A one-dimensional cluster A₂BC with contact forces

The real line holds two bosons A of mass 2, one particle B of mass 2 and one particle C of mass 1. H = Σpᵢ²/2mᵢ + Σgᵢⱼδ(xᵢ − xⱼ) over six pairs (ħ = 1), where g(AA) = −2, g(AB) = −2, g(AC) = −3 and g(BC) = −1. Is A₂BC stable, and where is the bottom E of its spectrum?

Decimal bounds, including those on the margin of stability, are rounded outwards (lower ones down, upper ones up). Percentages come from the printed bounds.

A pair of reduced mass μ has the cusp exp(−κ|x|), with κ = −μg: κ(AA) = 2 × 1 = 2, κ(AB) = 2 × 1 = 2, κ(AC) = 3 × 2/3 = 2 and κ(BC) = 1 × 2/3 = 2/3. So A₂ is bound at −½ × 2 × 2 = −2, AB is bound at −½ × 2 × 2 = −2, AC is bound at −½ × 2 × 3 = −3 and BC is bound at −½ × 2/3 × 1 = −1/3.

Hall–Post: the internal kinetic energy is the sum of the pairs' relative ones with weights (mᵢ + mⱼ)/7, and each weight divides that pair's energy. That gives E ≥ −2/(4/7) − 2 × 2/(4/7) − 2 × 3/(3/7) − (1/3)/(3/7) = −455/18 ≥ −25.2778.

Barta: E is at least the least Hψ/ψ of any positive ψ. The product ψ of the six cusps cancels every δ, and decays in each gap at the rate a = Σκ of the pairs spanning it. With vᵢ = −∂ᵢ ln ψ/mᵢ, the six orderings up to reflection have
ordering | a | v | Hψ/ψ = −Σ½mv² | probability
AABC | 6, 8, 14/3 | −3, −1, 5/3, 14/3 | −9 − 1 − 25/9 − 98/9 = −71/3 | 105/722
AACB | 6, 8, 14/3 | −3, −1, 10/3, 7/3 | −9 − 1 − 50/9 − 49/9 = −21 | 105/722
ABAC | 6, 20/3, 14/3 | −3, −1/3, 1, 14/3 | −9 − 1/9 − 1 − 98/9 = −21 | 63/361
ABCA | 6, 20/3, 6 | −3, −1/3, 2/3, 3 | −9 − 1/9 − 2/9 − 9 = −55/3 | 49/361
ACAB | 6, 20/3, 14/3 | −3, −2/3, 1, 7/3 | −9 − 2/9 − 1 − 49/9 = −47/3 | 63/361
BAAC | 14/3, 20/3, 14/3 | −7/3, −1, 1, 14/3 | −49/9 − 1 − 1 − 98/9 = −55/3 | 81/361
The least value, in AABC, proves E ≥ −71/3 ≥ −23.6667. The probabilities go as 1/Πa, and averaging gives E ≤ −21115/1083 ≤ −19.4967.

The v need not be a gradient. Squaring ∂ᵢ + mᵢvᵢ proves E ≥ −max Σ½mv² whenever the separation speeds of two neighbours, before and after their exchange, add up to at least −2g: 4 for AA, 4 for AB, 6 for AC and 2 for BC. The optimum rounds to this, with v reversed and negated in mirror images.
ordering | v | Σ½mv²
AABC | −2.82, −0.82, 1.58, 4.12 | 19.6084
AACB | −2.94, −0.94, 2.94, 2.4 | 19.609
ABAC | −2.86, −0.48, 1.12, 4.47 | 19.65485
ABCA | −3.01, −0.45, 0.55, 3.2 | 19.65385
ACAB | −3.31, −0.95, 1.17, 2.61 | 19.58835
BAAC | −2.53, −0.91, 1.09, 4.73 | 19.60355
In BAAC, for instance, BA has 1.62 + 2.38 = 4 with ABAC, AA has 2 × 2 = 4 and AC has 3.64 + 2.36 = 6 with BACA. Hence E ≥ −19.65485.

For an upper bound, let the rate in a gap depend freely on the two groups that it separates: a = 6 for A–ABC, 4.9 for B–A₂C, 4.5 for C–A₂B, 7.8 for A₂–BC and 6.9 for AB–AC.
ordering | probability, rounded to sum to 1 | v | Σ½mv² | contacts Σga
AABC | 0.1582 | −3, −0.9, 1.65, 4.5 | 22.66 | −12 − 15.6 − 4.5 = −32.1
AACB | 0.1453 | −3, −0.9, 2.9, 2.45 | 20.02 | −12 − 23.4 − 4.9 = −40.3
ABAC | 0.1789 | −3, −0.45, 1.2, 4.5 | 20.77 | −12 − 13.8 − 13.5 = −39.3
ABCA | 0.1342 | −3, −0.45, 0.9, 3 | 18.61 | −12 − 6.9 − 18 = −36.9
ACAB | 0.1643 | −3, −0.9, 1, 2.45 | 16.41 | −18 − 20.7 − 9.8 = −48.5
BAAC | 0.2191 | −2.45, −1, 1.2, 4.5 | 18.57 | −9.8 − 13.8 − 13.5 = −37.1
The unrounded entries give E ≤ −19.5439, and sums of 3, 8 and 24 such functions, with identical particles told apart and then symmetrized, give −19.5553, −19.5720 and −19.5768 (1.2 s).

Against E ≤ −19.5768, relative gaps are 29% for Hall–Post, 21% for Barta and 0.22% for the unrounded v, whose bound is −19.6191 (20 ms). Uncertified, the optimum's multipliers (and the trial state) give probability 0.211 (0.214) to BAAC, 0.187 (0.183) to ABAC and 0.172 (0.164) to AABC, the trial state's three likeliest orderings, while ⟨δ⟩ is 3.29 (3.31) for AA, 3.11 (3.12) for AB, 2.98 (2.95) for AC and 2.33 (2.33) for BC.

The same bound on the fragments gives thresholds of at least −10.7621 for B + A₂C, −8 for C + A₂B, at least −6.5304 for A + ABC, −5 for AB + AC and −7/3 for A₂ + BC. So A₂BC is stable, by at least 8.8147, or about 45% of |E|.